Sums of squares for a spin-½ chain with XXZ, ZXX, XZ and ZX terms

Each site n ∈ ℤ has a spin ½, with Pauli matrices Xₙ, Yₙ, Zₙ, and

H = Σₙ [−XₙXₙ₊₁Zₙ₊₂ − ZₙXₙ₊₁Xₙ₊₂ + XₙZₙ₊₁ + ZₙXₙ₊₁].

Bound the ground-state energy per site, e, by writing H as a constant plus squares.

Bounds are rounded outwards (lower ones down, upper ones up), but values after ≈ are rounded to the nearest. Gaps come from the printed numbers.

Term by term, e ≥ −4. Anticommuting terms do better, with a term shared among its translates where that helps: (−0.5X₁X₂Z₃ + X₁Z₂ − 0.5X₂X₃Z₄)² = 1.5 and (−0.5Z₁X₂X₃ − 0.5Z₂X₃X₄ + Z₃X₄)² = 1.5, so e ≥ −√1.5 − √1.5 ≥ −2.450.

A square A†A has a nonnegative mean, and a Pauli string's lies in [−1, 1]. Write ≃ for equality once summed over translates.
A = 7 − Z₂ + 3X₁Z₂ + 3X₂Z₃ − 2X₁X₂Z₃ − 4X₂X₃Z₄ has A†A = 88 − 18X₁ − 14Z₂ + 42X₁Z₂ + 42X₂Z₃ − 28X₁X₂Z₃ − 56X₂X₃Z₄ ≃ 88 − 18X₁ − 14Z₁ + 84X₁Z₂ − 84X₁X₂Z₃.
B = 7 + 2X₃ + 3Z₂X₃ + 3Z₃X₄ − 3Z₁X₂X₃ − 2Z₃X₄X₅ has B†B = 84 + 12Z₂ + 28X₃ − 12X₅ − 12Z₁X₂ + 42Z₂X₃ + 42Z₃X₄ − 42Z₁X₂X₃ − 28Z₃X₄X₅ ≃ 84 + 16X₁ + 12Z₁ + 72Z₁X₂ − 70Z₁X₂X₃.
The summand of H is then ≃ (1/84) A†A + (1/72) B†B − 31/14 − (1/126) X₁ − (1/36) Z₁X₂X₃, so e ≥ −31/14 − 1/126 − 1/36 = −9/4 ≈ −2.2500.

Matrix-product states of bond dimension χ give e ≤ −2.011 (χ = 2), −2.029 (χ = 4) and −2.031 (χ = 8 to 32). From its unrounded means, the best has ⟨A†A⟩ = 8.2 and ⟨B†B⟩ = 6.6. With their weights these contribute 0.098 + 0.092 = 0.190 to its excess of about 0.219 over −9/4, and the leftover strings the rest. The best product state found has −1.739, which puts the correlation energy at about 0.292. Gaps to −2.031 below are fractions of that.

A semidefinite program finds the best squares built from all strings, of limited length, in a window of sites, with leftover terms of H bounded by their size:

most factors | most sites spanned | window | strings | e ≥ | gap | time
1 | 1 | 4 | 13 | −4 | 674% | 0.01 s
1 | 1 | 12 | 37 | −4 | 674% | 0.02 s
2 | 2 | 4 | 40 | −2.197 | 57% | 0.02 s
2 | 2 | 10 | 112 | −2.119 | 30% | 0.3 s
2 | 3 | 6 | 100 | −2.058 | 9.2% | 0.2 s
3 | 3 | 4 | 112 | −2.085 | 18% | 0.2 s
3 | 3 | 6 | 208 | −2.051 | 6.8% | 2 s
2 | 3 | 10 | 184 | −2.044 | 4.5% | 2 s

So −2.044 ≤ e ≤ −2.031. The lower bound comes from the row (2, 3, 10), by a separate certificate that is not printed. The row (2, 3, 6) falls from −2.058 to −2.069 when the squares may not use Xₙ anywhere, −2.064 without Zₙ, −2.063 without ZₙXₙ₊₁, −2.063 without XₙZₙ₊₁, −2.062 without XₙYₙ₊₁, −2.062 without YₙXₙ₊₁, −2.061 without XₙXₙ₊₁ and −2.060 without ZₙZₙ₊₁. Other strings, which it uses no more than these, were not tested.

uncertified mean | best row's optimum | trial state
XₙXₙ₊₁Zₙ₊₂ | 0.461 | 0.447
ZₙXₙ₊₁Xₙ₊₂ | 0.461 | 0.447
XₙZₙ₊₁ | −0.561 | −0.569
ZₙXₙ₊₁ | −0.561 | −0.569
Xₙ | −0.652 | −0.681
Zₙ | 0.445 | 0.480